Weighted clusters for the spin-1/2 J–Q model on the octahedral lattice, Q = 2

Spins 1/2 sit on the infinite octahedral lattice (corner-sharing octahedra, as the anions of a cubic perovskite). Its 3D cell has three sites (A1 to A3), and A2(−1,0,0) is A2 shifted by (−1,0,0) cells. Each cell's twelve bonds are equivalent, with J = 1: A1–A2, A1–A2(−1,0,0), A1–A2(0,0,1), A1–A2(−1,0,1), A1–A3, A1–A3(−1,0,0), A1–A3(0,1,0), A1–A3(−1,1,0), A2–A3, A2–A3(0,1,0), A2–A3(0,0,−1), A2–A3(0,1,−1).
H = Σ J Sᵢ·Sⱼ − Q Σ R counts each bond once, with Q = 2 and ħ = 1. Each cell has a term R on the rings A1–A2(−1,0,1)–A1(0,0,1)–A2(0,0,1), A1–A3(−1,1,0)–A1(0,1,0)–A3(0,1,0) and A2–A3(0,1,−1)–A2(0,1,0)–A3(0,1,0). On a ring 1–2–3–4, R = Π₁₂Π₃₄ + Π₁₄Π₂₃, with the singlet projector Πᵢⱼ = 1/4 − Sᵢ·Sⱼ. Bound the ground-state energy per site, e.

Bounds are rounded outwards (lower ones down, upper ones up). Unless stated otherwise, gaps and percentages come from the printed numbers.

Let c be the mean of ⟨S·S⟩ over the bonds and r that of ⟨R⟩ over the rings. Then e = 4c − 2r. One bond has S·S = −3/4, 1/4 at total spin 0, 1, with levels −0.75, 0.25. R lies between 0 and 3/2. Term by term, e ≥ −4 × 0.75 − 3 = −6.0000.

Any state bounds e from above. These repeat a unit along the given cell vectors, perhaps with commuting or disjoint gates on top, so that interval arithmetic can evaluate them on the infinite lattice.
optimized unit | repeated by | e ≤
three unentangled spins | (1,0,0) (0,1,0) (0,0,1) | −1.0625 + 10⁻⁶
one 12-site cluster | (1,1,0) (1,0,−2) (1,−1,0) | −1.3126
one 12-site cluster joined by three 4-site gates | (1,0,1) (1,0,−1) (0,2,0) | −1.3789

For Anderson's cluster bound, spread one cell's total couplings, 12 for c and −6 for r, over the matching terms in a cluster, to make an operator W. Averaged over its symmetry copies, ⟨W⟩ = 3e in the ground state, so e ≥ λ/3 for its lowest eigenvalue λ. The weights can be tuned, and other terms added with weights that cancel over equivalent places, since neither changes that average. These are six of 39 clusters tried with tuned weights, each the best trade-off of bound and simplicity in its size range, except IV, picked as a weaker contrast:
I, a bond with four of its twelve neighbours: A1, A2, A3, A3(0,1,0), A1(0,0,−1), A2(−1,0,0)
II, a bond with six of its twelve neighbours: A1, A2, A3, A3(0,1,0), A1(1,0,0), A2(0,0,1), A1(0,0,−1), A2(−1,0,0)
III, a square with six of its 16 neighbours and one further site: A1, A2, A1(0,0,−1), A2(−1,0,0), A1(−1,0,0), A1(−1,0,−1), A2(−2,0,0), A3(−1,0,0), A3(−1,1,0), A3(−1,0,−1), A3(−1,1,−1)
IV, a triangle with six of its 15 neighbours and three further sites: A1, A2, A3, A1(0,−1,0), A1(0,0,−1), A2(−1,0,0), A2(0,−1,0), A3(−1,0,0), A3(0,0,−1), A1(0,−1,−1), A2(−1,−1,0), A3(−1,0,−1)
V, A1 with its eight neighbours and four further sites: A1, A2, A3, A2(−1,0,0), A2(0,0,1), A3(−1,0,0), A3(0,1,0), A2(−1,0,1), A3(−1,1,0), A1(0,1,0), A1(0,−1,0), A1(0,0,1), A1(0,0,−1)
VI, A1 with its eight neighbours and six further sites: A1, A2, A3, A2(−1,0,0), A2(0,0,1), A3(−1,0,0), A3(0,1,0), A2(−1,0,1), A3(−1,1,0), A1(1,0,0), A1(−1,0,0), A1(0,1,0), A1(0,−1,0), A1(0,0,1), A1(0,0,−1)

The table has certified lower bounds on e, with the number of free weights in brackets. The gap is from a row's best bound to the best trial state's energy, relative to 1.1289, that state's depth below the infinite-temperature energy −0.25.
cluster | sites | bonds | equal weights | tuned weights | added pair terms | added four-site terms | gap | seconds
I | 6 | 8 | −4.0228 | −2.8153 (3) | none free | −2.6981 (4) | 117% | 0.1
II | 8 | 15 | −4.0064 | −2.4240 (6) | −2.4000 (7) | −2.3219 (21) | 84% | 0.4
III | 11 | 20 | −3.1337 | −2.1478 (3) | −2.0128 (8) | −1.9352 (47) | 49% | 2
IV | 12 | 24 | −2.1929 | none free | none free | none free | 72% | 0.2
V | 13 | 24 | −2.7525 | −1.9260 (2) | −1.8941 (4) | −1.8668 (14) | 43% | 2
VI | 15 | 32 | −2.7871 | −1.9182 (3) | −1.8876 (8) | not run | 45% | 7
On V, tuned weights close 60% of the gap from −2.7525, added pair terms 2.3% and added four-site terms 2.0%. The 11 sites of III beat the 12 of IV by 0.2577.

Number the sites of V from 1 to 13. Each row's terms share its weight evenly.
for | terms | equal weight | mean in a ground state of that W | tuned weight
c | 1–2, 1–3, 1–4, 1–5, 1–6, 1–7, 1–8, 1–9 | 4 | −0.236 | 13.4
c | 2–3, 2–7, 3–5, 4–6, 4–9, 5–7, 6–8, 8–9 | 4 | 0.054 | 4.5
c | 2–13, 3–11, 4–13, 5–12, 6–11, 7–10, 8–12, 9–10 | 4 | −0.492 | −5.9
r | 1–8–12–5, 1–9–10–7, 11–6–1–3, 13–4–1–2 | −6 | 0.927 | −6
Equal weights let c be −0.492 on 2–13 but 0.054 on the equivalent 2–3. Tuning gives these two terms the weights −0.74 and 0.56, and both means become −0.181 in a mixture of the tuned W's lowest states. For total Sᶻ = 1/2, 3/2, 5/2, 7/2, 9/2, W's lowest levels are −5.7786, −5.7786, −5.7786, −5.6616, −5.2142, and no other sector goes below the least of them. With these rounded weights, interval Cholesky factorization proves W ≥ −5.7786, so e ≥ −1.9262. The table's −1.9260 comes from a separate certificate, with the weights tuned to seven decimals.

That optimum still tells apart operators that the lattice makes equivalent. Added terms equalize the sets (a) and (b) in turn.
set | added terms | mean just before its turn | weight
(a) | S·S on 1–10, 1–11, 1–12, 1–13 | −0.003 | −1.72
(a) | S·S on 2–4, 3–6, 5–8, 7–9 | 0.200 | 1.72
(b) | S·S on 2–6, 2–9, 3–4, 3–8, 4–7, 5–6, 5–9, 7–8 | 0.051 | 1.12
(b) | S·S on 2–10, 2–11, 3–12, 3–13, 4–10, 4–11, 5–10, 5–11, 6–12, 6–13, 7–12, 7–13, 8–10, 8–11, 9–12, 9–13 | −0.061 | −1.12
The four earlier weights are now 15.07, 3.71, −6.78, −6. With this rounding, W ≥ −5.6832, so e ≥ −1.8944, a gain of 0.0318. With unrounded weights, the two steps bring 24% and 76% of the gain. The table's −1.8941 comes from a separate certificate, with the weights tuned to seven decimals.

The best lower bound is the table's entry for V with added four-site terms, whose certificate isn't printed. So −1.8668 ≤ e ≤ −1.3789, which is 0.3164 to 0.8043 below the unentangled state's −1.0625. Diagonalizing 18 sites with periods (1,1,−1) (1,0,2) (1,−1,−1) gives an uncertified −1.5003.
uncertified mean | optimum of cluster V | best trial state | difference × coefficient in e
c | −0.1784 | −0.1363 | 0.1684
r | 0.5766 | 0.4168 | 0.3196
The last column adds up to 0.4880, which differs from cluster V's gap of 0.4879 owing to rounding.

Retuning cluster V, without added terms, at other values of Q gives these bounds, beside its uncertified means:
Q | e ≥ | c | r
0.5 | −1.0500 | −0.19 | 0.55
1 | −1.3328 | −0.19 | 0.58
1.5 | −1.6261 | −0.18 | 0.60
2.5 | −2.2272 | −0.18 | 0.60
3 | −2.5291 | −0.18 | 0.60
4 | −3.1340 | −0.18 | 0.61
Used as a trial state at another Q, the original ground state has energy e + (−r)(Q − 2), which can't be below that row's bound. Since e ≤ −1.3789, Q = 4 gives r ≤ (−3.1340 + 1.3789)/(−2) ≤ 0.878 and Q = 0.5 gives r ≥ (−1.0500 + 1.3789)/1.5 ≥ 0.219.